²¹⁵Pb in the g9/2–i11/2–j15/2 shell model with a surface delta force

²¹⁵Pb is modelled as seven neutrons outside an inert ²⁰⁸Pb core, in the finite basis of the orbits 1g9/2, 0i11/2 and 0j15/2 at ε = 0, 0.8 and 1.4 MeV. They interact only through the surface delta force −4πA δ(Ω₁₂), with all radial integrals set to 1 and A = 0.08 MeV. Bound the ground-state energy E, the lowest of 526,409 levels.

Bounds are rounded outwards (lower ones down, upper ones up). Gaps come from the printed numbers, and each set of other percentages is rounded to sum to 100%, counting any unlisted rest.

Diagonal elements of the interaction V, in MeV:
g9/2–g9/2, J = 0, 2, 4, 6, 8: −0.40, −0.10, −0.05, −0.03, −0.02
g9/2–i11/2, J = 1…10: 0, −0.01, 0, −0.02, 0, −0.04, 0, −0.06, 0, −0.14
g9/2–j15/2, J = 3…12: −0.31, 0, −0.13, 0, −0.08, 0, −0.05, 0, −0.03, 0
i11/2–i11/2, J = 0, 2, 4, 6, 8, 10: −0.48, −0.12, −0.06, −0.04, −0.03, −0.01
i11/2–j15/2, J = 2…13: 0, −0.01, 0, −0.02, 0, −0.03, 0, −0.05, 0, −0.07, 0, −0.16
j15/2–j15/2, J = 0, 2, 4, 6, 8, 10, 12, 14: −0.64, −0.16, −0.09, −0.06, −0.04, −0.03, −0.02, −0.01
Between J = 0 pairs in g9/2, i11/2, j15/2, V ≈ [−0.40, −0.44, −0.51; −0.44, −0.48, −0.55; −0.51, −0.55, −0.64].

Average over all determinants of (g9/2)⁷. Pair counts times means of the unrounded V are 21·(−0.0444) for g9/2–g9/2. With Σε = 0, this centroid gives E ≤ −0.93.

H is the sum over 21 pairs of V + (ε₁ + ε₂)/6, whose lowest eigenvalues are at least −1.264 (J = 0⁺), −0.203 (J = 2⁺), −0.089 (J = 4⁺) and −0.088 (J = 3⁻). So E ≥ 21·(−1.264) ≥ −26.55. By Sasaki's bound one pair state holds at most (7 − 1)/2 = 3 pairs, so filling the multiplets gives E ≥ 3·(−1.264) + 15·(−0.203) + 3·(−0.089) ≥ −7.11.

Minimizing ⟨H⟩ over two-body density matrices that obey necessary conditions gives a lower bound. Coupled to good angular momentum, the matrix has 91 entries. D, Q and G require ⟨O†O⟩ ≥ 0 for O = aa, a†a† and a†a, and T1 and T2 require ⟨O†O + OO†⟩ ≥ 0 for a†a†a† and a†a†a, in blocks labelled by the rank and parity of O. Where a row's optimum clearly violates a block not yet imposed, one is named.
conditions | blocks, largest size | E ≥ | gap | violated eigenvalue | time
D | 25, 4 | −26.54 | 3226% | G(1⁺): −1.3 | 30 ms
DQ | 50, 4 | −26.54 | 3226% | G(1⁺): −1.3 | 70 ms
DG | 53, 5 | −2.14 | 57% | Q(4⁺): −0.095 | 60 ms
DQG | 78, 5 | −2.14 | 57% | T2(5/2⁺): −0.094 | 0.1 s
+T1 | 117, 24 | −2.14 | 57% | T2(5/2⁺): −0.076 | 0.7 s
+T2 | 160, 73 | −2.10 | 52% | – | 7 s
From above, Hartree–Fock (0.3 s) gives −1.02 and diagonalization in the better parity sector (263,242 states, 13 s) gives −1.70. So −2.10 ≤ E ≤ −1.70 MeV, with the lower bound from the +T2 row, whose own certificate isn't printed. Gaps to that upper bound are shares of 0.77 MeV, the trial state's gain below the centroid.

In the trial state, the DQG certificate's squares make up its gap of 0.44 MeV (G 95%, D 5%, Q under 1%). Of its 28 G blocks, these matter most. Listed, from unrounded values, are the lowest eigenvalue at the DQ optimum, the MeV lost if the block is dropped, its squares' value in the trial state, and the main transitions in its leading square.
block | eigenvalue | loss | value | transitions
(1⁺) | −1.31 | 0.55 | 0.09 | 88% j15/2→j15/2, 8% g9/2→g9/2
(3⁻) | −0.95 | 0.051 | 0.02 | 79% j15/2→g9/2, 13% j15/2→i11/2, 5% i11/2→j15/2
(5⁺) | −1.31 | 0.025 | 0.07 | 68% j15/2→j15/2, 16% g9/2→g9/2, 15% i11/2→i11/2
(3⁺) | −1.31 | 0.019 | 0.07 | 61% j15/2→j15/2, 21% i11/2→i11/2, 17% g9/2→g9/2
(7⁺) | −1.31 | 0.017 | 0.07 | 71% j15/2→j15/2, 16% g9/2→g9/2, 11% i11/2→i11/2

The orbits' occupations (uncertified), and the number of pairs in the fullest J = 0 state, with I the total spin:
optimum | g9/2 | i11/2 | j15/2 | pairs | ⟨I²⟩
DQ | 2.62 | 2.14 | 2.24 | 21.00 | −1420.2
DQG | 5.95 | 0.69 | 0.36 | 2.21 | 0.0
+T1 | 5.95 | 0.69 | 0.36 | 2.21 | 0.0
+T2 | 5.99 | 0.67 | 0.34 | 2.19 | 0.2
Hartree–Fock | 7.00 | 0.001 | 0 | 0.60 | 23.8
diagonalization | 6.23 | 0.52 | 0.26 | 1.54 | 24.8
The +T2 optimum is still no state, as an odd number of nucleons has ⟨I²⟩ ≥ 3/4.

With ⟨H⟩ ≤ −1.7 added, the last rung proves that the lowest state has, on average, 4.32 to 6.94 nucleons in g9/2, 0.00 to 2.12 in i11/2 and 0.00 to 1.26 in j15/2. So g9/2 holds at least 0.06 fewer than the 7 of simple filling.